Glauber dynamics of a lattice gas on the centred square lattice

Every site of the centred square lattice (each corner site has 4 axial bonds and 4 diagonal bonds; each centre site has 4 diagonal bonds) has a particle (●) or none (○). A configuration's weight has a factor 1/3 per axial bond with both ends occupied, 3/2 per diagonal bond with both ends occupied, 2/3 per particle on corner sites and 3 per particle on centre sites. At rate 1 each site is redrawn given the rest. Bound the generator's least nonzero decay rate Δ, for all large periodic systems whose sides are multiples of 6 cells.

All bounds and ranges are rounded outwards (lower limits down, upper ones up). The percentage width comes from the printed bounds.

Dobrushin's bound. A one-site difference between two coupled copies heals at rate 1. It spreads to a neighbour no faster than its influence, the total variation by which it changes that neighbour's law. So Δ ≥ 1 − Σ influence. Throughout, outside neighbours are treated as independent, even if shared or adjacent, which only adds cases. A site's law, as one neighbour (the partner) changes, with one row for each value of its odds:
other neighbours | odds ●:○ without the partner | P(●) if the partner is ●, ○ | influence
corner site, axial bond (largest only):
axial ●○○, diagonal ●●●● | 9:8 | 3/11, 9/17 | 48/187
axial ○○○, diagonal ●●●● | 27:8 | 9/17, 27/35 | 144/595
axial ○○○, diagonal ●●●○ | 9:4 | 3/7, 9/13 | 24/91
axial ○○○, diagonal ●●○○ | 3:2 | 1/3, 3/5 | 4/15
axial ○○○, diagonal ●○○○ | 1:1 | 1/4, 1/2 | 1/4
corner site, diagonal bond (largest only):
axial ●○○○, diagonal ●●● | 3:4 | 9/17, 3/7 | 12/119
axial ●○○○, diagonal ●●○ | 1:2 | 3/7, 1/3 | 2/21
axial ○○○○, diagonal ●●○ | 3:2 | 9/13, 3/5 | 6/65
axial ○○○○, diagonal ●○○ | 1:1 | 3/5, 1/2 | 1/10
axial ○○○○, diagonal ○○○ | 2:3 | 1/2, 2/5 | 1/10
centre site, diagonal bond:
diagonal ●●● | 81:8 | 243/259, 81/89 | 648/23051
diagonal ●●○ | 27:4 | 81/89, 27/31 | 108/2759
diagonal ●○○ | 9:2 | 27/31, 9/11 | 18/341
diagonal ○○○ | 3:1 | 9/11, 3/4 | 3/44
Here weighting corner and centre sites 5:2 multiplies each term by the neighbour's weight over the site's, and 1 − max(4·4/15 + (8/5)·3/44, 10·12/119) is about −0.18, so it fails.

Pairs. Minus the generator is a sum H of projectors hₓ = 1 − (conditional average over site x), which commute unless adjacent, so H² ≥ H + Σ{h,h′} over bonds. Also {h,h′} ≥ −c(th + h′/t) for any t > 0, with c the two sites' maximal correlation given the rest. The largest distinct values:
bond | their odds without each other | joint weights | c²
axial | 9:8, 3:2 | [[9,18], [24,16]] | 288²/(27·40·33·34) = 64/935
axial | 9:4, 9:4 | [[27,36], [36,16]] | 864²/(63·52·63·52) = 0.0696
axial | 9:4, 3:2 | [[9,18], [12,8]] | 144²/(27·20·21·26) = 32/455
axial | 3:2, 3:2 | [[3,6], [6,4]] | 24²/(9·10·9·10) = 16/225
diagonal | 3:4, 3:1 | [[27,6], [24,8]] | 72²/(33·32·51·14) = 9/1309
diagonal | 1:2, 3:1 | [[9,2], [12,4]] | 12²/(11·16·21·6) = 1/154
diagonal | 3:2, 3:1 | [[27,6], [12,4]] | 36²/(33·16·39·10) = 9/1430
diagonal | 1:1, 3:1 | [[9,2], [6,2]] | 6²/(11·8·15·4) = 3/440
So c ≤ 4/15 on axial bonds and 0.083 on diagonal bonds. Then weighting corner and centre sites 7:2 multiplies each term by the neighbour's weight over the site's, and 1 − max(4·4/15 + (8/7)·0.083, 14·0.083) is about −0.16, so it fails.

Clusters. A semidefinite program shares the products in H² among the bonds and the connected sets of k sites, so that each set's Σb{h,h′} + Σah is ≥ 0 for every boundary. Then Δ ≥ 1 − Σa, summed over the sets that contain a site.
k | shapes | boundary cases | Δ ≥ (each a constant) | Δ ≥ (each a depends on the neighbours) | unknowns in the latter | seconds
2 | 2 | 290 | fails (≈ −0.16) | 0.0363 | 88 | 0.3
3 | 5 | 5908 | fails (≈ −0.032) | 0.124 | 471 | 20
Without the positive products of non-neighbours, k = 3 gives 0.115.

Upper bound. Δ ≤ ⟨H²⟩/⟨H⟩ for any test function. Take Σεₓuₓ, with u = 1, 0 on ●, ○ and ε having phases in multiples of π/3 whose differences have mean cosine −1 on axial bonds and 0 on diagonal bonds (averaging over the pattern's symmetric images gives every such bond that mean), of size 4:1 on corner and centre sites. With dₓ = hₓuₓ, the ratio is 1 + 2Σ_bonds Re(ε*ε′)⟨dd′⟩/Σ_sites |ε|²⟨d²⟩. Each average lies between its extremes over all boundary conditions of a surrounding patch:
patch | ⟨d²⟩ corner | ⟨d²⟩ centre | ⟨dd′⟩ axial | ⟨dd′⟩ diagonal | Δ ≤
14 sites (0.1 s) | 0.109 to 0.215 | 0.116 to 0.154 | 0.0234 to 0.0545 | −0.0132 to −0.0056 | 0.584
20 sites (1 s) | 0.117 to 0.209 | 0.119 to 0.14 | 0.0243 to 0.0512 | −0.0121 to −0.0061 | 0.554
Per cell, the last is 1 + (−64·0.0243)/(16·0.209 + 0.14). So 0.124 ≤ Δ ≤ 0.554, a width of 78% of the upper bound.